Closing an energy window from both sides: 8 electrons in 6 orbitals of the molecule C#CSC

The molecule C₃H₄S (SMILES C#CSC, with its heavy atoms numbered from the left). Bond lengths in Å: C1–C2 1.20; C2–S 1.69. We keep 8 electrons in 6 localized RHF/cc-pVDZ orbitals, and freeze the other 30. Filled in the mean field: 1 = σ(C2–S), 2 = sp(S), 3 = π(C1–C2), 4 = p(S). Empty: 5 = π*(C1–C2), 6 = σ*(C2–S).

H = Σ h_pq E_pq + ½ Σ (pq|rs)(E_pq E_rs − δ_qr E_ps), where E_pq = a_p†a_q + b_p†b_q, and a and b annihilate up and down electrons. Our bounds are for this finite model, defined by these rounded integrals, with h_pq = h_qp, (pq|rs) = (qp|rs) = (rs|pq) and all others zero. Repulsion integrals under 5 were replaced by their mean field. All energies are in millihartree.
h11 = −3680, h22 = −3189, h33 = −2432, h44 = −2896, h55 = −2204, h66 = −2756, h12 = −212, h16 = 15, h26 = 194, h34 = −143, h35 = 400, h45 = −55
(11|11) = 671, (11|22) = 363, (11|33) = 358, (11|44) = 400, (11|55) = 405, (11|66) = 561, (22|22) = 581, (22|33) = 198, (22|44) = 451, (22|55) = 224, (22|66) = 410, (33|33) = 480, (33|44) = 226, (33|55) = 477, (33|66) = 326, (44|44) = 461, (44|55) = 252, (44|66) = 403, (55|55) = 505, (55|66) = 371, (66|66) = 529
(12|12) = 16, (13|13) = 17, (14|14) = 28, (15|15) = 28, (16|16) = 126, (24|24) = 79, (25|25) = 6, (26|26) = 51, (34|34) = 6, (35|35) = 131, (36|36) = 11, (45|45) = 21, (46|46) = 23, (56|56) = 24
(11|12) = 24, (11|16) = 62, (11|26) = −72, (11|34) = 34, (11|35) = −117, (11|45) = −12, (22|12) = 7, (22|16) = −79, (22|26) = 19, (22|34) = 6, (22|35) = −43, (22|45) = 55, (33|16) = 85, (33|26) = −34, (33|45) = −48, (44|12) = 18, (44|16) = −59, (44|26) = −17, (44|34) = 13, (44|35) = −50, (44|45) = 45, (55|16) = 99, (55|26) = −39, (55|35) = −14, (55|45) = −48, (66|12) = 13, (66|16) = 37, (66|26) = −41, (66|34) = 24, (66|35) = −104, (66|45) = 6
(12|16) = −17, (12|26) = −23, (13|14) = 15, (13|15) = −20, (13|24) = 8, (13|36) = 12, (13|56) = −18, (14|15) = −14, (14|24) = 22, (14|25) = 6, (14|36) = 6, (14|46) = −19, (14|56) = −15, (15|24) = −5, (15|36) = −15, (15|56) = 24, (16|26) = −10, (16|34) = 7, (16|35) = −41, (16|45) = −34, (24|25) = 21, (24|46) = −18, (24|56) = −6, (26|34) = −7, (26|35) = 13, (26|45) = 8, (34|35) = −25, (36|56) = −15

We want a narrow window on the energy E of the lowest singlet. Is the lower bound or the trial state more at fault? The variational 2-RDM (two-electron reduced density matrix) lower bound, or bootstrap, is a semidefinite program. Its unknowns are the one- and two-body moments (expectation values), and it minimizes ⟨H⟩ under conditions that the true state meets. The moments that it finds, the minimizer, need not be those of any state. They can be taken real, and averaged over spin rotations and the changes of orbitals' signs that leave H unchanged. We start with the sum rules ⟨N⟩ = 8, ⟨E_pq N⟩ = 8⟨E_pq⟩ and ⟨S²⟩ = 0, and with ⟨O†O⟩ ≥ 0 for every O that removes two electrons (the P condition), adds two (Q) or moves one (G). At each step we try further conditions, going on to larger ones, up to a limit, if none gains much. We shortlist them by their results, and from that list keep the cheapest that gains at least half as much as the best. We then try some larger trial states, and take the smallest that would gain more than that condition did. As if full CI were out of reach, we allow at most 89 coefficients.

For orbital 1, say, n1 = E11, m1 = 2 − n1, S1 is its spin, and z1, s1 and d1 project on zero, single and double occupation. A configuration lists the number of electrons in each orbital. The upper bound comes from a cheap configuration-interaction (CI) trial state, here CI in the configurations 222200, 220220, 022202, 121211, 122111 and 202202, at −14545.009. Its main configurations, with their weights rounded down, are 222200 96.8%, 220220 2.2%, 022202 0.46%, 121211 0.19%, 122111 0.17%, 202202 0.07%. We start from the minimizer's likeliest configuration, and add others, now and later, in order of their gains in perturbation theory. Numbers are computed in floating point unless they are called proved. Proved bounds are rounded outwards. Unproved energies and gains can be off by 1 in their last digit, as we round them so that they add up. Working uses the printed numbers, an expectation value given without working uses the unrounded moments, and a 0 may be a small number rounded.

Step 1. P, Q and G give −14550.349, which leaves a gap of 5.340. We show a few of the moments, rounded, in units of 10⁻⁵. We mostly pick ones that differ a lot from the trial state's, or that a test below depends on.
moment | meaning | trial state | minimizer
n6 | electrons in σ*(C2–S) | 1437 | 2108
z3 | π(C1–C2) empty | 2264 | 2489
m1m3 | holes in σ(C2–S) times holes in π(C1–C2) | 194 | 795
m1n6 | holes in σ(C2–S) times electrons in σ*(C2–S) | 2219 | 3085
m3n5 | holes in π(C1–C2) times electrons in π*(C1–C2) | 9251 | 10378
n5n6 | electrons in π*(C1–C2) times electrons in σ*(C2–S) | 367 | 1242
E61² | a pair from σ(C2–S) to σ*(C2–S) | −13392 | −15466
Against the trial state, the minimizer changes the terms of H that move no electrons by +8.61. Among the others, it saves most on moving a pair from σ(C2–S) to σ*(C2–S) (−2.61), then a pair from π(C1–C2) to π*(C1–C2) (−1.86), then an electron from σ(C2–S) to sp(S) (−1.51).
With K = n5 + n6 electrons excited, ⟨K(K − 1)⟩/⟨K⟩ would be 1 for double excitations alone. It is 1.00 in the trial state and 1.21 in the minimizer, whose excitations come in larger bunches.

Erdahl's T1 condition is ⟨O†O + OO†⟩ ≥ 0 for any sum O of products of three annihilators. The three-body terms cancel. T2 is like T1, but for products of a creator followed by two annihilators. The negative eigenvalues of the whole T1 matrix, over spin orbitals, add up to −1943 in those units, with most weight on products of the orbitals 356 (14%), 156 (14%), 135 (12%) and 166 (12%). Those of T2 add up to −14757, led by 6†35 (6%), 3†16 (6%), 1†35 (6%) and 3†35 (4%).

To find the numbered tests, we scan thousands of simple inequalities at the minimizer, and pick a few that it breaks, favouring short ones with a large estimated gain.

(1) X = n5 − m3, the electrons in π(C1–C2) and π*(C1–C2) less 2, takes integer values, so X² ≥ X.
⟨X⟩ = ⟨n5 − m3⟩ = 5631 − 5241 = 390
⟨X²⟩ = ⟨m3 + n5 + 2 z3 + 2 d5 − 2 m3n5⟩ = 5241 + 5631 + 2(2489) + 2(2604) − 2(10378) = 302
⟨½X(X − 1)⟩ = ½(302) − ½(390) = −44, which is impossible. The trial state gives 0.

(2) An odd number of electrons in σ(C2–S), sp(S), π(C1–C2) and σ*(C2–S) leaves a net spin. With Y = m1 + m2 − m3 − n6 + 1 and T = S1 + S2 + S3 + S6, Y + 2Tz is odd, so its square is at least 1, and averaging over rotations gives 3Y² + 4T² ≥ 3.
⟨Y²⟩ = ⟨1 + 3 m1 + 3 m2 − m3 − n6 + 2 z1 + 2 z2 + 2 z3 + 2 d6 + 2 m1m2 − 2 m1m3 − 2 m1n6 − 2 m2m3 − 2 m2n6 + 2 m3n6⟩ = 100000 + 3(1681) + 3(325) − 5241 − 2108 + 2(656) + 2(103) + 2(2489) + 2(830) + 2(76) − 2(795) − 2(3085) − 2(94) − 2(589) + 2(827) = 99505
⟨T²⟩ = ⟨¾ s1 + ¾ s2 + ¾ s3 + ¾ s6 + 2 S1·S2 + 2 S1·S3 + 2 S1·S6 + 2 S2·S3 + 2 S2·S6 + 2 S3·S6⟩ = ¾(369) + ¾(119) + ¾(262) + ¾(448) + 2(−41) + 2(−97) + 2(−207) + 2(−17) + 2(−46) + 2(30) = 142.5
⟨3Y² + 4T² − 3⟩ = 3(99505) + 4(142.5) − 300000 = −915, which is impossible. The trial state gives 0.6.

Braces limit O to some orbitals. Three sets in braces give the orbitals for each of O's three factors. Doublet or quartet limits O to that spin. We can ask that a few orbitals have a positive reduced density matrix, with only the electron numbers and spins that the other orbitals can complete. Its higher moments are new unknowns, shared with any other condition on those orbitals.
A condition's cost is its number of Lagrange multipliers: one for an equation or inequality, and r(r + 1)/2 for each spin block with r rows, which makes 2034 for P, Q and G. Its least eigenvalue is that of its matrix at the current minimizer, in the moments' units, with a row for each distinct product of operators. Its gain is the rise in the bound when we add it and solve again. A density matrix has a row for each allowed state. Higher moments are chosen to make the least eigenvalue as large as possible, even where kept conditions share them.
To search for good orbitals for a type of condition, we estimate the gains of many choices, solve with up to three of the most promising, and list the best. Other candidates may just take the orbitals of a numbered test. In all we solve with 12 conditions, and list 7.
condition | cost | least eigenvalue | gain
(1) alone | 1 | – | 0.033
(2) alone | 1 | – | 0.025
density matrix of {3,5} | 15 | −5.5 | 0.033
quartet T2 on {1,3}†{1,5,6}{3,5,6} | 78 | −112 | 0.558
density matrix of {1,3,6} | 91 | −8.7 | 0.317
T1 on {1,3,5,6} | 220 | −120 | 0.401
density matrices of {1,3,6}, {3,4,5} and {3,5,6} | 273 | −13 | 0.651
We keep quartet T2 on {1,3}†{1,5,6}{3,5,6}, and the gap falls to 4.782.

We can also lower the upper bound. The trial state has 8 coefficients, one for each spin-adapted configuration, and we try some with more.
trial state | coefficients | fall in energy
CI with a fixed number of electrons in each group of orbitals (2 in {1,6}, 2 in {2}, 2 in {3,5}, 2 in {4}) | 10 | −3.384
the same CI with 112202, 211211, 020222, 222002, 022220, 212111, 221120 and 222020 added | 18 | 3.028
CISD (up to two electrons moved from 222200) | 45 | 2.808
multireference CISD (up to two electrons moved from 222200, 220220 or 022202) | 84 | 3.426
We move to the same CI with 112202, 211211, 020222, 222002, 022220, 212111, 221120 and 222020 added, at −14548.037, and the gap falls to 1.754.

Step 2. The unit is now 10⁻⁴.
moment | meaning | trial state | minimizer
m3n5 | holes in π(C1–C2) times electrons in π*(C1–C2) | 971 | 1023
m3n6 | holes in π(C1–C2) times electrons in σ*(C2–S) | 31 | 80
n5n6 | electrons in π*(C1–C2) times electrons in σ*(C2–S) | 51 | 121
E31E65 | electrons from σ(C2–S) to π(C1–C2) and from π*(C1–C2) to σ*(C2–S) | 193 | 239
E51E63 | electrons from σ(C2–S) to π*(C1–C2) and from π(C1–C2) to σ*(C2–S) | 178 | 346
⟨K(K − 1)⟩/⟨K⟩ is 1.19, against 1.02 in the trial state.

The negative eigenvalues of T1 add up to −139, led by 356 (14%), 166 (11%), 135 (10%) and 355 (8%). Those of T2 add up to −1146, led by 6†35 (5%), 1†35 (5%), 5†16 (4%) and 3†35 (3%).

(3) This tests the amplitude for moving two electrons from σ(C2–S) and π*(C1–C2) to π(C1–C2) and σ*(C2–S) with the T2 operators u = E13a5, v = E14a5 and w = E65a5, writing (u,v) for ⟨u†v + vu†⟩.
(u,u) = ⟨m3 − ½ m1m3 + ½ m1n5 − ½ m3n5 − 2 S1·S3⟩ = 521 − ½(55) + ½(78) − ½(1023) − 2(−17) = 55
(v,v) = ⟨m4 − ½ m1m4 + ½ m1n5 − ½ m4n5 − 2 S1·S4⟩ = 50 − ½(29) + ½(78) − ½(69) − 2(−1) = 42
(w,w) = ⟨½ n6 + d5 − ½ n5n6⟩ = ½(207) + 257 − ½(121) = 300
(u,v) = ⟨−E43 + ½ E43n5 + E41E13⟩ = −43 + ½(107) + 20 = 30.5
(u,w) = ⟨½ E31E65⟩ = ½(239) = 119.5
(v,w) = ⟨½ E41E65⟩ = ½(27) = 13.5
For O = 8u − 4v − 3w, (O,O) = 64(55) + 16(42) + 9(300) − 64(30.5) − 48(119.5) + 24(13.5) = −472, which is impossible. The trial state gives 1502. Mixing in 472/1974 ≈ 24% of the trial state would repair it, so alone it can close at most that much of the gap.

T2′ extends T2 by letting each of its two squares add its own single annihilators, on any of the same orbitals, to O.
We solve with 19 conditions, and list 9. From a long list like this one we also drop some at random, but never the best of all.
condition | cost | least eigenvalue | gain
(3) alone | 1 | – | 0.012
T1 on {3}{1,4,5}{1,2,3,4,5} | 192 | −4.0 | 0.031
T1 on {1,2,4,6} | 220 | −5.3 | 0.062
density matrices of {1,3,6}, {3,4,5} and {3,5,6} | 273 | −0.93 | 0.184
density matrices of {1,2,6}, {3,4,5} and {3,5,6} | 273 | −0.93 | 0.172
T2′ on {3,4,5} | 606 | −3.0 | 0.042
T1 on {1,3,4,5,6} | 875 | −7.9 | 0.276
quartet T2 on {1,3,4,5,6} | 1275 | −14 | 0.744
doublet T1 on {3,4,6}{1,3,5,6}{1,2,4,5,6} | 1711 | −12 | 0.451
We keep quartet T2 on {1,3,4,5,6}, and the gap falls to 1.010.

trial state | coefficients | fall in energy
the same CI with 212201 and 200222 added | 20 | 0.127
the same CI with 212201, 200222, 121121 and 220202 added | 23 | 0.213
the same CI with 212201, 200222, 121121, 220202, 122021, 110222, 221210 and 201212 added | 27 | 0.339
CISDT (up to three electrons moved from 222200) | 85 | −0.033
The condition gained more, so the trial state stays.

Step 3.
moment | meaning | trial state | minimizer
m2 | holes in sp(S) | 25 | 35
n5 | electrons in π*(C1–C2) | 529 | 555
n6 | electrons in σ*(C2–S) | 178 | 194
E61 | an electron from σ(C2–S) to σ*(C2–S) | 0 | −73
E53² | a pair from π(C1–C2) to π*(C1–C2) | −3017 | −3049
Against the trial state, the minimizer changes the terms of H that move no electrons by +2.64. Among the others, it saves most on moving an electron from σ(C2–S) to σ*(C2–S) (−0.46), then a pair from π(C1–C2) to π*(C1–C2) (−0.42), then two electrons from σ(C2–S) and π(C1–C2) to π*(C1–C2) and σ*(C2–S) (−0.42).

The negative eigenvalues of T1 add up to −22, led by 156 (22%), 256 (16%), 356 (15%) and 166 (11%). Those of T2 add up to −296, led by 1†25 (4%), 1†16 (3%), 3†35 (3%) and 2†16 (3%).

We solve with 10 conditions, and list 7.
condition | cost | least eigenvalue | gain
density matrix of {1,2,3,6} | 507 | −0.21 | 0.130
T1 on {1,2,4,5,6} | 875 | −1.2 | 0.020
density matrices of {1,2,3,6} and {1,2,5,6} | 1014 | −0.26 | 0.136
doublet T1 on {3,4,6}{1,3,5,6}{1,2,4,5,6} | 1711 | −1.9 | 0.025
doublet T1 | 2485 | −3.0 | 0.157
all of T1 | 2695 | −3.0 | 0.157
quartet T2 | 4095 | −3.4 | 0.322
The last addition has cut the gain of doublet T1 on {3,4,6}{1,3,5,6}{1,2,4,5,6} from 0.451 to 0.025. We keep quartet T2, and the gap falls to 0.688.

trial state | coefficients | fall in energy
the same CI with 212201 and 200222 added | 20 | 0.127
the same CI with 212201, 200222, 121121, 220202, 122021, 110222, 221210 and 201212 added | 27 | 0.339
multireference CISD (up to two electrons moved from 222200 or 220220) | 66 | 0.352
CI with at most two singly occupied orbitals | 75 | −5.733
We move to the same CI with 212201, 200222, 121121, 220202, 122021, 110222, 221210 and 201212 added, at −14548.376, and the gap falls to 0.349.

Step 4.
moment | meaning | trial state | minimizer
m4 | holes in p(S) | 35 | 40
n5 | electrons in π*(C1–C2) | 537 | 545
n6 | electrons in σ*(C2–S) | 184 | 192
E61 | an electron from σ(C2–S) to σ*(C2–S) | −8 | −72
E61E54 | electrons from σ(C2–S) to σ*(C2–S) and from p(S) to π*(C1–C2) | 847 | 887

The negative eigenvalues of T1 add up to −4, led by 355 (35%), 455 (22%), 156 (8%) and 166 (8%). Those of T2 add up to −21, led by 3†35 (8%), 5†35 (7%), 5†55 (7%) and 1†16 (5%).

We solve with 5 conditions, and list 4.
condition | cost | least eigenvalue | gain
density matrix of {1,2,3,5} | 507 | −0.01 | 0.004
density matrices of {1,2,3,4} and {1,2,3,5} | 1014 | −0.01 | 0.004
all of T1 | 2695 | −1.0 | 0.021
T2′ on {1,2,3,4,5,6}†{1,5,6}{1,2,4,5,6} | 11076 | −1.3 | 0.106
We keep T2′ on {1,2,3,4,5,6}†{1,5,6}{1,2,4,5,6}, and the gap falls to 0.243.

trial state | coefficients | fall in energy
the same CI with 220022 and 122201 added | 29 | 0.029
the same CI with 220022, 122201, 202112, 022112, 021212, 022022, 112220 and 212021 added | 35 | 0.087
multireference CISD (up to two electrons moved from 222200 or 220220) | 66 | 0.013
multireference CISD (up to two electrons moved from 222200, 220220 or 022202) | 84 | 0.059
The condition gained more, so the trial state stays.

We stop here, as the gap is under 0.3.

These four additions cost 16524. Leaving out each addition in turn would lose 0.000, 0.000, 0.030 and 0.106. So quartet T2 on {1,3,4,5,6}, for one, could now be dropped. For comparison, with the last trial state, P, Q and G would leave 0.625 with all of T1 at a cost of 2695, or 0.157 with all of T2′ at a cost of 30201.

For the conditions that we kept, the Lagrange multipliers write H as a constant plus terms with nonnegative expectation values (a sum-of-squares certificate, too long to print). Rounding them and the trial state, checking in exact arithmetic and rounding the result outwards proves −14548.620 ≤ E ≤ −14548.376.
Evaluating the certificate in the trial state shows where the remaining gap is, rounded so as to add up: 0.008 in P, 0.025 in Q, 0.061 in G, 0.031 in quartet T2 and 0.118 in T2′ on {1,2,3,4,5,6}†{1,5,6}{1,2,4,5,6}. The other conditions have under 0.001 each. Full CI, which is affordable here, gives −14548.515, so 0.139 of the gap is the trial state's own error.